Using the spin of an open shell in a 2-RDM bound: 5 electrons in 6 orbitals of TiNF⁻ with its Ti–F bond stretched to 4.15 Å

TiNF⁻, linear at the metal, with its Ti–F bond stretched from 1.87 to 4.15 Å. It lies along z. Bond lengths in Å: Ti–N 1.62. We keep 5 electrons in 6 atom-centred combinations of ROHF/def2-SVP orbitals of the doublet, and freeze the other 34. They are 1 = dyz(Ti), 2 = py(N), 3 = dxz(Ti), 4 = px(N), 5 = dxy(Ti), 6 = s(Ti).

H = Σ h_pq E_pq + ½ Σ (pq|rs)(E_pq E_rs − δ_qr E_ps), where E_pq = a_p†a_q + b_p†b_q, and a and b annihilate up and down electrons. Our bounds are for this finite model, defined by these rounded integrals, with h_pq = h_qp, (pq|rs) = (qp|rs) = (rs|pq) and all others zero. All energies are in millihartree.
h11 = −1584, h22 = −1914, h33 = −1584, h44 = −1914, h55 = −1565, h66 = −1103, h12 = −92, h34 = −92
(11|11) = 627, (11|22) = 327, (11|33) = 579, (11|44) = 319, (11|55) = 585, (11|66) = 306, (22|22) = 633, (22|33) = 319, (22|44) = 571, (22|55) = 295, (22|66) = 240, (33|33) = 627, (33|44) = 327, (33|55) = 585, (33|66) = 306, (44|44) = 633, (44|55) = 295, (44|66) = 240, (55|55) = 639, (55|66) = 310, (66|66) = 247
(12|12) = 10, (13|13) = 24, (14|14) = 1, (15|15) = 24, (16|16) = 8, (23|23) = 1, (24|24) = 31, (25|25) = 2, (26|26) = 8, (34|34) = 10, (35|35) = 24, (36|36) = 8, (45|45) = 2, (46|46) = 8, (56|56) = 11
(11|12) = −27, (11|34) = −25, (22|12) = −6, (22|34) = −7, (33|12) = −25, (33|34) = −27, (44|12) = −7, (44|34) = −6, (55|12) = −26, (55|34) = −26, (66|12) = −6, (66|34) = −6
(12|34) = 7, (13|14) = −1, (13|23) = −1, (13|24) = 4, (13|56) = 5, (14|23) = 1, (14|56) = 1, (15|25) = −1, (15|36) = 4, (15|46) = 1, (16|26) = 1, (16|35) = 4, (16|45) = 1, (23|56) = 1, (24|56) = 2, (25|36) = 1, (25|46) = 1, (26|35) = 1, (26|45) = 1, (35|45) = −1, (36|46) = 1

How cheaply can we narrow the window on the energy E of the lowest doublet, and how much comes from its spin alone? The variational 2-RDM (two-electron reduced density matrix) lower bound, or bootstrap, is a semidefinite program. Its unknowns are the one- and two-body moments (expectation values), and it minimizes ⟨H⟩ under conditions that the true state meets. The moments that it finds, the minimizer, need not be those of any state. They can be taken real, and averaged over spin rotations and the changes of orbitals' signs that leave H unchanged. For an open shell, averaging over rotations makes the program smaller but the bound weaker. We start with the sum rules ⟨N⟩ = 5, ⟨E_pq N⟩ = 5⟨E_pq⟩ and ⟨S²⟩ = ¾, and with ⟨O†O⟩ ≥ 0 for every O that removes two electrons (the P condition), adds two (Q) or moves one (G). Our plan from the start is to take the state with Sz = S in place of the average over rotations. In the first step we compare that with some cheap conditions, and then we set a target for the gap. At each later step we try further conditions, going on to larger ones, up to a limit, if none gains much. We shortlist them by their results, and from that list keep the cheapest that meets the target, or else the cheapest that gains at least half as much as the best.

For orbital 1, say, α1 = a1†a1, β1 = b1†b1, α1′ = 1 − α1, n1 = E11, q1 = n1 − 1, S1 is its spin, and s1 and d1 project on single and double occupation. A configuration lists the number of electrons in each orbital. The upper bound comes from a truncated configuration-interaction (CI) trial state, here CI in the configurations 021110, 110210, 111110, 020210, 022010, 200210, 112010 and 201110, at −5076.38. Its main configurations, with their weights rounded down, are 021110 30.3%, 110210 30.3%, 111110 16.3%, 020210 15.5%, 022010 2.9%, 200210 2.9%. We build several such states with the help of full CI, which is affordable here, and pick one with a small error. Full CI also guides the search, by showing how much is left to gain. Numbers are computed in floating point unless they are called proved. Proved bounds are rounded outwards. Unproved energies and gains can be off by 1 in their last digit, as we round them so that they add up. Working uses the printed numbers, an expectation value given without working uses the unrounded moments, and a 0 may be a small number rounded.

Step 1. P, Q and G give −5086.92, which leaves a gap of 10.54. We show a few of the moments, rounded, in units of 10⁻⁴. We mostly pick ones that differ a lot from the trial state's, or that a test below depends on.
moment | meaning | trial state | minimizer
n6 | electrons in s(Ti) | 0 | 638
s5 | dxy(Ti) singly occupied | 10000 | 9437
q5n6 | excess electrons in dxy(Ti) times electrons in s(Ti) | 0 | −618
S2·S5 | spin correlation of py(N) and dxy(Ti) | −331 | −521
S2·S6 | spin correlation of py(N) and s(Ti) | 0 | 105
S4·S6 | spin correlation of px(N) and s(Ti) | 0 | 105
E21E43 | electrons from dyz(Ti) to py(N) and from dxz(Ti) to px(N) | 4952 | 4540
Against the trial state, the minimizer changes the terms of H that move no electrons by −11.8. Among the others, it saves most on moving two electrons from dyz(Ti) and dxz(Ti) to py(N) and px(N) (−0.5), then a pair from py(N) to s(Ti) (−0.4), then a pair from px(N) to s(Ti) (−0.4).

In this step we search separately for inequalities that involve the total spin, and reserve up to two numbered tests for them, even if other kinds of test promise more. To find the other numbered tests, we scan thousands of simple inequalities at the minimizer, and pick a few that it breaks, favouring short ones with a large estimated gain.

(1) While s(Ti) holds one electron, the other orbitals have spin 0 or 1, to make ½ in all. Then S6·S = ½(S² + S6² − (S − S6)²) is ¾ or −¼. So S6·S ≤ ¾ s6.
⟨S6·S⟩ = ⟨¾ s6 + S1·S6 + S2·S6 + S3·S6 + S4·S6 + S5·S6⟩ = ¾(595) + (−37) + 105 + (−37) + 105 + (−16) ≈ 566
⟨¾ s6 − S6·S⟩ = ¾(595) − 566 ≈ −120, which is impossible. The trial state gives 0.

(2) X = α1 + α2 + α3 + α4 − β5 − 1 takes integer values, so X(X − 1) ≥ 0.
⟨½X(X − 1)⟩ = ⟨1 − α1 − α2 − α3 − α4 + 2 β5 + α1α2 + α1α3 + α1α4 − α1β5 + α2α3 + α2α4 − α2β5 + α3α4 − α3β5 − α4β5⟩ = 10000 − 2806 − 7173 − 2806 − 7173 + 2(4722) + 6 + 550 + 2242 − 1143 + 2242 + 4905 − 3603 + 6 − 1143 − 3603 = −55, which is impossible. The trial state gives 0.

(3) X = q5 + n6, the electrons in dxy(Ti) and s(Ti) less 1, takes integer values, so X² ≥ X.
⟨X⟩ = ⟨q5 + n6⟩ = −555 + 638 = 83
⟨X²⟩ = ⟨1 + n6 − s5 + 2 d6 + 2 q5n6⟩ = 10000 + 638 − 9437 + 2(22) + 2(−618) = 9
⟨½X(X − 1)⟩ = ½(9) − ½(83) = −37, which is impossible. The trial state gives 0.

Erdahl's T1 condition is ⟨O†O + OO†⟩ ≥ 0 for any sum O of products of three annihilators. The three-body terms cancel. T2 is like T1, but for products of a creator followed by two annihilators. T2′ extends T2 by letting each of its two squares add its own single annihilators, on any of the same orbitals, to O. Braces limit O to some orbitals. Three sets in braces give the orbitals for each of O's three factors.
A condition's cost is its number of Lagrange multipliers: one for an equation or inequality, and r(r + 1)/2 for each spin block with r rows, which makes 2034 for P, Q and G. Its least eigenvalue is that of its matrix at the current minimizer, in the moments' units, with a row for each distinct product of operators. Its gain is the rise in the bound when we add it and solve again.
Instead of averaging over rotations, we can take the member |ψ⟩ of the multiplet with Sz = S. Its up and down moments are then separate unknowns, the sum rules say that N↑ − 3, N↓ − 2 and S₊ = Σ a_p†b_p annihilate it, and each block has one change in Sz instead of one spin.
To search for good orbitals for a type of condition, we estimate the gains of many choices, solve with up to three of the most promising, and list the best. Other candidates may just take the orbitals of a numbered test. In all we solve with 15 conditions, and list 8.
condition | cost | least eigenvalue | gain
(3) alone | 1 | – | 0.04
(1) alone | 1 | – | 0.47
(2) alone | 1 | – | 0.43
T2′ on {1,2,5} | 606 | −149 | 0.97
T1 on {2,3,4}{1,2,4,6}{1,3,4,6} | 796 | −199 | 1.12
T1 on {1,2,3,4,6} | 875 | −199 | 1.16
T2 on {1,2,3,5}†{1,5}{1,2,3} | 1200 | −114 | 2.10
P, Q and G for Sz = S | 5772 | – | 2.16
Taking Sz = S gains most in this table, but we put a low cap on the others' cost. Adding all of T1 instead would gain 1.65 at a cost of 2695. As planned, we take Sz = S from now on, and the gap falls to 8.38. We set a target of 1.5.

Step 2.
moment | meaning | trial state | minimizer
n6 | electrons in s(Ti) | 0 | 626
α5 − β5 | spin density of dxy(Ti) | 9925 | 9338
α6 − β6 | spin density of s(Ti) | 0 | 589
S1·S2 | spin correlation of dyz(Ti) and py(N) | −3525 | −3669
E21E43 | electrons from dyz(Ti) to py(N) and from dxz(Ti) to px(N) | 4952 | 4548

The negative eigenvalues of the whole T1 matrix, over spin orbitals, add up to −1539 in those units, with most weight on products of the orbitals 246 (8%), 146 (7%), 236 (7%) and 126 (6%). Those of T2 add up to −9076, led by 1†12 (3%), 3†34 (3%), 5†15 (2%) and 5†35 (2%).

(4) This tests the amplitude for moving two electrons from py(N) and dxz(Ti) to dyz(Ti) and px(N) with the T2 operators u = a5†b1b2, v = a6†b1b4 and w = a6†b2b3, writing (u,v) for ⟨u†v + vu†⟩.
(u,u) = ⟨β1β2α5′ + β1′β2′α5⟩ = ⟨α5 + β1β2 − β1α5 − β2α5⟩ = 9392 + 8 − 2368 − 7016 = 16
(v,v) = ⟨β1β4α6′ + β1′β4′α6⟩ = ⟨α6 + β1β4 − β1α6 − β4α6⟩ = 608 + 2111 − 241 − 349 = 2129
(w,w) = ⟨β2β3α6′ + β2′β3′α6⟩ = ⟨α6 + β2β3 − β2α6 − β3α6⟩ = 608 + 2111 − 349 − 241 = 2129
(u,v) = ⟨−a6†b2†b4a5⟩ = 7
(u,w) = ⟨a6†b1†b3a5⟩ = −110
(v,w) = ⟨b1†b4†b3b2⟩ = 2104
For O = 2u − v + w, (O,O) = 4(16) + 2129 + 2129 − 4(7) + 4(−110) − 2(2104) = −354, which is impossible. The trial state gives 17.1.

We can ask that a few orbitals have a positive reduced density matrix, with only the electron numbers and spins that the other orbitals can complete. Its higher moments are new unknowns, shared with any other condition on those orbitals. Spin-resolved P, Q and G count only the part of O|ψ⟩ whose spin equals its Sz = M ≥ 0. With O′ = [S₊, O] and O″ = [S₊, O′], its squared norm is ⟨O†O⟩ − ⟨O′†O′⟩/(2M + 2) + ⟨O″†O″⟩/(2(2M + 2)(2M + 3)). The quadrupole sum rules say that all two-body operators of spin 2 have zero expectation in a doublet.
We solve with 25 conditions, and list 12. From a long list like this one we also drop some at random, but never the best of all.
condition | cost | least eigenvalue | gain
(4) alone | 1 | – | 0.05
T1 on {1,2,6} | 92 | −64 | 0.14
quadrupole sum rules | 120 | – | 0.31
density matrix of {1,2,6} | 218 | – | 0.91
T2 on {5,6}†{1,3}{2,4} | 672 | −100 | 0.21
spin-resolved P | 786 | −11 | 0.11
spin-resolved Q | 786 | −29 | 0.03
density matrices of {1,2,5}, {1,2,6}, {3,4,5} and {3,4,6} | 872 | – | 2.02
T2 on {3,4,5}†{3,4}{3,4,5} | 1212 | −129 | 0.65
T1 on {1,2,3}{1,2,4}{4,5,6} | 3210 | −98 | 0.44
spin-resolved G | 3294 | −21 | 0.26
all of T1 | 8610 | −98 | 0.92
We keep the density matrices of {1,2,5}, {1,2,6}, {3,4,5} and {3,4,6}, and the gap falls to 6.36.

Step 3.
moment | meaning | trial state | minimizer
n6 | electrons in s(Ti) | 0 | 433
s5 | dxy(Ti) singly occupied | 10000 | 9597
α5 − β5 | spin density of dxy(Ti) | 9925 | 9520
α6 − β6 | spin density of s(Ti) | 0 | 404
E21E43 | electrons from dyz(Ti) to py(N) and from dxz(Ti) to px(N) | 4952 | 4578

The negative eigenvalues of T1 add up to −457, led by 246 (8%), 145 (7%), 235 (7%) and 146 (7%). Those of T2 add up to −3729, led by 1†12 (5%), 3†34 (5%), 1†13 (3%) and 3†13 (3%).

We solve with 11 conditions, and list 9.
condition | cost | least eigenvalue | gain
quadrupole sum rules | 120 | – | 0.10
T1 on {1,2,3,4} | 620 | −9.4 | 0.09
spin-resolved Q | 786 | −0.09 | 0.00
spin-resolved P | 786 | −2.9 | 0.01
T1 on {5,6}{1,2,4}{2,3,4} | 1796 | −46 | 0.17
spin-resolved G | 3294 | −10 | 0.15
all of T1 | 8610 | −46 | 0.46
T2′ on {1,3,5}†{1,2,3,4}{1,2,4,5} | 12920 | −191 | 4.44
T2 on {1,2,3,5}†{2,3,4,5}{1,2,3,4,5} | 20272 | −168 | 4.38
We keep T2′ on {1,3,5}†{1,2,3,4}{1,2,4,5}, and the gap falls to 1.92.

Step 4.
moment | meaning | trial state | minimizer
n6 | electrons in s(Ti) | 0 | 139
s5 | dxy(Ti) singly occupied | 10000 | 9919
α5 − β5 | spin density of dxy(Ti) | 9925 | 9829
α6 − β6 | spin density of s(Ti) | 0 | 76
E21 | an electron from dyz(Ti) to py(N) | 8207 | 8220
Against the trial state, the minimizer changes the terms of H that move no electrons by +0.60. Among the others, it saves most on moving an electron from dyz(Ti) to py(N) (−0.48), then an electron from dxz(Ti) to px(N) (−0.42), then a pair from py(N) to s(Ti) (−0.34).

The negative eigenvalues of T1 add up to −169, led by 234 (10%), 124 (9%), 345 (8%) and 125 (7%). Those of T2 add up to −746, led by 1†23 (3%), 6†34 (3%), 3†14 (3%) and 1†12 (2%).

We solve with 13 conditions, and list 10.
condition | cost | least eigenvalue | gain
quadrupole sum rules | 120 | – | 0.03
density matrix of {1,2,4} | 218 | – | 0.08
spin-resolved P | 786 | −1.5 | 0.01
spin-resolved Q | 786 | −0.18 | 0.00
T2 on {1,2,3} | 1422 | 1.7 | 0.00
T1 on {1,2,3,4,6} | 2660 | −6.2 | 0.05
spin-resolved G | 3294 | −3.9 | 0.04
all of T1 | 8610 | −15 | 0.16
T2 on {1,2,3,5}†{2,3,4,5}{1,2,3,4,5} | 20272 | −5.8 | 0.12
T2′ on {1,2,3,4,5} | 36960 | −18 | 0.77
The last addition has cut the gain of T2 on {1,2,3,5}†{2,3,4,5}{1,2,3,4,5} from 4.38 to 0.12. We keep T2′ on {1,2,3,4,5}, and the gap falls to 1.15.

That meets the target. All three spin-resolved conditions and the quadrupole sum rules, in place of our additions, would leave 7.85. Leaving out each addition in turn would lose 0.02, 0.00 and 0.77. So T2′ on {1,3,5}†{1,2,3,4}{1,2,4,5}, the costliest that the target can spare, could now be dropped, which would save 12920 and leave a gap of 1.15. For comparison, P, Q and G for Sz = S would leave 7.46 with all of T1 at a cost of 8610, or 0.97 with all of T2′ at a cost of 109632.

For the conditions that we kept, the Lagrange multipliers write H as a constant plus terms with nonnegative expectation values (a sum-of-squares certificate, too long to print). Rounding them and the trial state, checking in exact arithmetic and rounding the result outwards proves −5077.54 ≤ E ≤ −5076.37.
Evaluating the certificate in the trial state shows where the remaining gap is, rounded so as to add up: 0.08 in P, 0.05 in Q, 0.21 in G, 0.18 in the density matrices of {1,2,5}, {1,2,6}, {3,4,5} and {3,4,6} and 0.63 in T2′ on {1,2,3,4,5}. The other condition has under 0.01. Full CI gives −5077.28, so 0.90 of the gap is the trial state's own error.